Energy bounds for the spin-1 Heisenberg–XX chain with bonds from the substitution A → AAB, B → ABB

An infinite chain has spins Sₙ of length 1 (ħ = 1). A bond of type A adds 0.75 Sₙ·Sₙ₊₁ to H, and one of type B adds SˣₙSˣₙ₊₁ + SʸₙSʸₙ₊₁. The letters are those of the infinite word that A → AAB, B → ABB generates. Bound the ground-state energy per site, e.

Bounds are rounded outwards (lower ones down, upper ones up). Gaps come from the printed bounds.

The word begins AABAABABBAABAABABBAABABB. The letter counts transform by [[2, 1], [1, 2]], with leading eigenvalue 3, so A and B have frequencies 1/2 and 1/2. Counting longer words in the substituted ones gives theirs likewise. Share each term equally among the windows of three spins that hold it. H is the sum of the windows' operators, so e is at least the mean of their lowest levels.

bonds | frequency | operator | lowest level
AA | 1/6 | 0.375 S₁·S₂ + 0.375 S₂·S₃ | −1.125
AB | 1/3 | 0.375 S₁·S₂ + 0.5 (Sˣ₂Sˣ₃ + Sʸ₂Sʸ₃) | −1.1807
BA | 1/3 | 0.5 (Sˣ₁Sˣ₂ + Sʸ₁Sʸ₂) + 0.375 S₂·S₃ | −1.1807
BB | 1/6 | 0.5 (Sˣ₁Sˣ₂ + Sʸ₁Sʸ₂) + 0.5 (Sˣ₂Sˣ₃ + Sʸ₂Sʸ₃) | −√6/2 ≈ −1.2247

So e ≥ −1.1788.

On four spins equal shares give −1.1589. Shares may depend on the word, if they still add up along the chain. These optimized and rounded ones do better:

bonds | frequency | operator | lowest level
AAB | 1/6 | 0.2 S₁·S₂ + 0.4 S₂·S₃ + 0.2 (Sˣ₃Sˣ₄ + Sʸ₃Sʸ₄) | −1.1207
ABA | 1/6 | 0.2 S₁·S₂ + 0.6 (Sˣ₂Sˣ₃ + Sʸ₂Sʸ₃) + 0.25 S₃·S₄ | −1.3487
ABB | 1/6 | 0.2 S₁·S₂ + 0.6 (Sˣ₂Sˣ₃ + Sʸ₂Sʸ₃) + 0.2 (Sˣ₃Sˣ₄ + Sʸ₃Sʸ₄) | −1.2238
BAA | 1/6 | 0.2 (Sˣ₁Sˣ₂ + Sʸ₁Sʸ₂) + 0.3 S₂·S₃ + 0.15 S₃·S₄ | −0.8946
BAB | 1/6 | 0.2 (Sˣ₁Sˣ₂ + Sʸ₁Sʸ₂) + 0.3 S₂·S₃ + 0.2 (Sˣ₃Sˣ₄ + Sʸ₃Sʸ₄) | −0.9083
BBA | 1/6 | 0.2 (Sˣ₁Sˣ₂ + Sʸ₁Sʸ₂) + 0.6 (Sˣ₂Sˣ₃ + Sʸ₂Sʸ₃) + 0.25 S₃·S₄ | −1.2968

So e ≥ −1.1322.

On five spins equal shares give −1.1261. These optimized and rounded ones do better:

bonds | frequency | operator | lowest level
AABA | 1/6 | 0.3 S₁·S₂ + 0.5 S₂·S₃ + 0.7 (Sˣ₃Sˣ₄ + Sʸ₃Sʸ₄) + 0.25 S₄·S₅ | −2.2882
ABAA | 1/18 | 0.1 S₁·S₂ + 0.3 (Sˣ₂Sˣ₃ + Sʸ₂Sʸ₃) + 0.2 S₃·S₄ + 0.15 S₄·S₅ | −0.9842
ABAB | 1/9 | 0.1 S₁·S₂ + 0.3 (Sˣ₂Sˣ₃ + Sʸ₂Sʸ₃) + 0.3 S₃·S₄ + 0.2 (Sˣ₄Sˣ₅ + Sʸ₄Sʸ₅) | −1.1423
ABBA | 1/6 | 0.2 S₁·S₂ + 0.7 (Sˣ₂Sˣ₃ + Sʸ₂Sʸ₃) + 0.6 (Sˣ₃Sˣ₄ + Sʸ₃Sʸ₄) + 0.15 S₄·S₅ | −1.9774
BAAB | 1/6 | 0 | 0
BABB | 1/6 | 0 | 0
BBAA | 1/9 | 0.1 (Sˣ₁Sˣ₂ + Sʸ₁Sʸ₂) + 0.4 (Sˣ₂Sˣ₃ + Sʸ₂Sʸ₃) + 0.3 S₃·S₄ + 0.15 S₄·S₅ | −1.2135
BBAB | 1/18 | 0.1 (Sˣ₁Sˣ₂ + Sʸ₁Sʸ₂) + 0.4 (Sˣ₂Sˣ₃ + Sʸ₂Sʸ₃) + 0.4 S₃·S₄ + 0.2 (Sˣ₄Sˣ₅ + Sʸ₄Sʸ₅) | −1.3784

So e ≥ −1.1040.

From above, cut the chain into blocks in symmetrized ground states, so that cut bonds average to zero. For example, open blocks have ground energies −1.500 for A, −1.414 for B, −3.434 for AAB, −3.495 for ABA, −3.522 for ABB and −3.451 for BAB. Optimized cuts give e ≤ −0.728 for blocks of up to 2 spins, −0.869 for 4, −0.933 for 6, −0.961 for 8 and −0.980 for 10. With up to six, the main blocks are ABABB (33% of the spins), BBAAB (33%) and ABAAB (17%). After 6 substitutions A and B become blocks of 729 and 729 spins that tile the chain with the frequencies of A and B. On them, matrix-product states of bond dimension 16 have energies of at most −773.55 and −773.63, so the mean energy over the mean length gives e ≤ −1.061.

In the optimized lower bounds below, each window may pass to the next any operator on their common spins, which can beat the shares printed above. A gap is the distance to −1.061, as a fraction of |e| ≈ 1.061.

spins | words | equal shares | gap | optimized | gap | time
3 | 4 | −1.1788 | 11% | −1.161 | 9.4% | 0.4 s
4 | 6 | −1.1589 | 9.2% | −1.125 | 6.0% | 1 s
5 | 8 | −1.1261 | 6.1% | −1.096 | 3.3% | 11 s

Hence −1.096 ≤ e ≤ −1.061. The lower bound comes from the optimized windows of five spins in this table, by a separate certificate that is not printed.